Gap of a valence-bond solid of spin 3

An infinite chain of sites A of spin 3 has H = Σhᵢ, with h = P(4) + (1/2)P(5) + (1/3)P(6) on each bond, where P(J) projects two neighbours on total spin J. Bound the bulk gap Δ.

All bounds are rounded outwards (lower ones down, upper ones up). The percentage width comes from the printed bounds, as does the factor after “at least”, which is rounded down.

The ground state Ω has n = 3 spin-½ singlets on AA, which caps J at 3, and is unique by the AKLT argument. With x = Sᵢ·Sᵢ₊₁:
AA: J = 0, 1, 2, 3, 4, 5, 6 has x = −12, −11, −9, −6, −2, 3, 9, so h = (x + 12)(x + 11)(x + 9)(x + 6)(293x² − 3659x + 9330)/44906400

Upper bounds. The single mode ΣuᵢSᵢᶻΩ is orthogonal to Ω. Sᵢᶻ raises a bond's total spin J by at most 1, so the bond costs K|uᵢ − uᵢ₊₁|², with K the product of the top J's probability, the mean squared matrix element and the first penalty. Correlations are ⟨SᵢᶻSⱼᶻ⟩ = (Sᵢ+1)(Sⱼ+1)/3 times −n/(n+2) for each bond between.
bond | J: probability | squared element | K | −n/(n+2)
AA | 0: 1/7, 1: 12/35, 2: 12/35, 3: 6/35 | 3 → 4: 11/7 | 66/245 | −3/5
For uᵢ = (−1)ⁱ a cell has energy 264/245 and squared norm 20, so Δ ≤ 66/1225. Optimizing a plane wave that alters Ω's matrix-product tensors on 1, 2, 3 sites (12, 76, 460 parameters, 3 s) gives Δ ≤ 66/1225, 0.0313, 0.0263 at a phase per cell of π. On 2 sites, waves with Sᶻ = 0, 1, 2 give 0.0313, 0.0313, 0.0668.

On three sites the penalized spins of the two bonds overlap by 6j symbols. The lowest sectors of h₁ + h₂ with several states in which both bonds can be penalized:
sites | total spin | bond spins | overlaps | least nonzero level
AAA | 1 | 4 × 4 | [[3/14]] | 11/14
AAA | 2 | 4,5 × 4,5 | [[1/2,1/7], [1/7,1/42]] | 11/28
AAA | 3 | 4,5,6 × 4,5,6 | [[97/154,17√11/154,3√13/154], [17√11/154,3/28,√143/924], [3√13/154,√143/924,1/924]] | 0.1405
AAA | 4 | 4,5,6 × 4,5,6 | [[9/22,13√429/462,√195/66], [13√429/462,23/84,√55/132], [√195/66,√55/132,1/132]] | (232848E³ − 299166E² + 80301E − 1573)(232848E³ − 554610E² + 325833E − 55055) = 0, E = 0.02124
AAA | 5 | 4,5,6 × 4,5,6 | [[−23/154,2√11/11,3√10/22], [2√11/11,1/2,√110/66], [3√10/22,√110/66,1/33]] | (36E − 13)(462E − 629)(16632E³ − 32334E² + 15629E − 2002) = 0, E = 0.2081
AAA | 6 | 4,5,6 × 4,5,6 | [[−13/22,1/√22,3√6/11], [1/√22,2/3,2√33/33], [3√6/11,2√33/33,1/11]] | (198E² − 318E + 119)(33E² − 68E + 20) = 0, E = (34 − 4√31)/33
AAA | 7 | 4,5,6 × 4,5,6 | [[3/11,−2√11/11,2√17/11], [−2√11/11,1/2,√187/22], [2√17/11,√187/22,5/22]] | (132E − 163)(132E² − 321E + 178) = 0, E = 0.8554
AAA | 8 | 5,6 × 5,6 | [[−1/2,√3/2], [√3/2,1/2]] | 3/4
Over all sectors, listed or not, the nonzero levels are at least 0.0212 on AAA. As H² ≥ Σ(hᵢ + hᵢ₊₁)² − Σhᵢ², and h² is at most its largest weight times h, H² ≥ γH holds with γ = 0.0212 + 0.0212 − 1, which is not positive.

Lower bounds. Let εₘ be the least nonzero level of m consecutive terms with open ends. Terms more than 1 apart commute, so their products are ≥ 0, and ‖h‖ ≤ 1. Squaring the block and adding its translates, as Knabe did, then gives Δ ≥ (mεₘ − 1)/(m − 1), which no length below makes positive. More flexibly, a semidefinite program makes Σᵢⱼhᵢhⱼ/(m − |i − j|) − γΣhᵢ/m + Y⊗1 − 1⊗Y ≥ 0 on the block, where Y acts on the excited states of m − 1 terms, within each total spin. Over all translates Y cancels and only distant products are missing, so H² ≥ γH and Δ ≥ γ.
m | largest matrix | εₘ ≥ | its total spin | unknowns in Y | γ | seconds
2 | 7 | 0.0212 | 4 | 3 | fails (≈ −0.66) | 0.04
3 | 33 | 0.0202 | 2 | 90 | fails (≈ −0.11) | 0.3
4 | 189 | 0.0240 | 4 | 2893 | 0.000560 | 13

What mattered at m = 4. Each version of that inequality is limited by a worst block state (uncertified), whose products at distance 0, 1, … add up to about the best γ, in units of its energy. With Y = 0 it has 16, 34, 34, 16% of its energy on successive terms, whereas Y forces equal shares.
version | % of its energy in the leading parts of h | products by distance | γ
Y = 0 | P(4): 80, P(5): 18, P(6): 2 | 0.897, −1.178, 0.090, 0.008 | none
no products beyond distance 1 | P(4): 58, P(5): 39, P(6): 3 | 0.786, −1.049 | none
full | P(4): 64, P(5): 34, P(6): 2 | 0.8176, −0.9706, 0.1459, 0.0077 | 0.000560

So 0.000560 ≤ Δ ≤ 0.0263, a width of 98% of the upper bound. The bound from the best explicit u above is too high by a factor of at least 2.0.